Barta bounds for the even (0,0) level of charges 2 and −1 in a plane at R = 2.5

An electron in ℝ² has H = −½Δ − 2/r_A + 1/r_B in atomic units, with A and B fixed 2.5 apart. With ξ = (r_A+r_B)/2.5 and η = (r_B−r_A)/2.5, the even (0,0) state is f(ξ)g(η), where f has no node and g has no node. We enclose its energy E without any integral.

Bounds are rounded outwards (lower ones down, upper ones up). Gaps come from the printed bounds.

For E = −(8/25)p², 2r_Ar_B(H−E) acts on fg as the sum of
X = −(ξ²−1)∂² − ξ∂ + p²(ξ²−1) − 2.5ξ and Y = −(1−η²)∂² + η∂ + p²(1−η²) − 7.5η.
X's lowest eigenvalue α and Y's lowest β grow with p and cancel at this level, so α + β ≥ 0 at some p proves E ≥ −(8/25)p². By Barta's inequality they lie within the ranges of Xf/f and Yg/g for positive trial functions.

From below, take p = 4.88, t = (ξ−1)/(ξ+1) in [0,1), and f = (ξ+1)^(−0.24) e^(−4.88ξ)h(t). Then Xf/f has the term (9.76×0.26 − 2.5)ξ ≥ 0.0376, and the rest is 2.4624 − 0.1776t − [t(1−t)²h″ + (0.5 − 22t + 1.98t²)h′]/h. Put h = exp(∫v dt) with v = 0.01. That makes the rest
2.4574 + 0.0423t − 0.0196t² − 0.0001t³,
which runs from 2.4574 at t = 0 to 2.4800 at 1. Adding the ξ term's 0.0376, α ≥ 2.495.
Put g = exp(∫v dη) with v = 5.12 − 0.15η + 0.04η². Then Yg/g = 23.8144 − 7.5η − 23.8144η² − (1−η²)(26.0644 − 1.456η + 0.4321η² − 0.012η³ + 0.0016η⁴) + η(5.12 − 0.15η + 0.04η²)
= −2.25 − 0.924η + 1.6679η² − 1.404η³ + 0.4305η⁴ − 0.012η⁵ + 0.0016η⁶,
which runs from 2.1900 at η = −1 to −2.4900 at 1. So β ≥ −2.490, α + β ≥ 0.005, and E ≥ −(8/25)(4.88)² ≥ −7.621. Here and below, coefficients are shown rounded, but each step and value uses the exact ones.

From above, take p = 4.85, and f = (ξ+1)^(−0.25) e^(−4.85ξ)h(t). Then Xf/f has the term (9.7×0.25 − 2.5)ξ ≤ −0.075, and the rest is 2.55 − 0.1875t − [t(1−t)²h″ + (0.5 − 21.9t + 2t²)h′]/h. Put h = exp(∫v dt) with v = 0.01. That makes the rest
2.545 + 0.0314t − 0.0198t² − 0.0001t³,
whose turning and end values are 2.5450 at t = 0, 2.5574 at 0.79 and 2.5565 at 1. Adding the ξ term's −0.075, α ≤ 2.483.
Put g = exp(∫v dη) with v = 6.27 − 2.5η + 1.23η². Then Yg/g = 23.5225 − 7.5η − 23.5225η² − (1−η²)(36.8129 − 28.89η + 21.6742η² − 6.15η³ + 1.5129η⁴) + η(6.27 − 2.5η + 1.23η²)
= −13.2904 + 27.66η − 10.8838η² − 21.51η³ + 20.1613η⁴ − 6.15η⁵ + 1.5129η⁶,
whose turning and end values are −2.5000 at η = −1, −26.0595 at −0.57, −2.4866 at 0.85, −2.5047 at 0.97 and −2.5000 at 1. So β ≤ −2.486, α + β ≤ −0.003, and E ≤ −(8/25)(4.85)² ≤ −7.527.

At p = 4.88, α's floor 2.495 becomes 2.32 without the coefficient 0.01. At p = 4.88, β's floor −2.490 becomes −7.61 without the coefficient 5.12, −3.10 without the coefficient −0.15 and −2.530 without the coefficient 0.04.

Tuning p and the polynomials in the two exponents, of the listed degrees in t and η, gives these bounds on E. It starts from a fit to the finite-difference results below. The slack is how far the floors lie under α and β at the true p.
degrees | lower | upper | gap/(−E) | slack under α, β | time
0, 0 | −33.2 | none | – | 0.2, 5 | 5 ms
0, 1 | −7.91 | −1.98 | 78% | 0.2, 0.007 | 40 ms
1, 2 | −7.61 | −7.24 | 4.9% | 0.0004, 0.0006 | 0.1 s
1, 3 | −7.600 | −7.572 | 0.37% | 0.0004, 7×10⁻⁵ | 0.1 s
2, 4 | −7.5987 | −7.5935 | 0.068% | 2×10⁻⁶, 1×10⁻⁵ | 0.2 s
3, 6 | −7.59864 | −7.59842 | 0.0029% | <10⁻⁶, 9×10⁻⁵ | 0.3 s
4, 8 | −7.5985967 | −7.5985896 | 9.3×10⁻⁵% | <10⁻⁶, 1×10⁻⁶ | 0.3 s

Finite differences, uncertified, give E ≈ −7.59860 and α = −β ≈ 2.491. At degree 3, the best Yg/g touches its floor at 0.74 (weight 0.10) and 0.97 (weight 0.90), the weights being the Lagrange multipliers of the search for the highest floor. As a distribution these have ⟨η⟩ = 0.95 and ⟨η²⟩ = 0.90, against the true 0.95 and 0.91.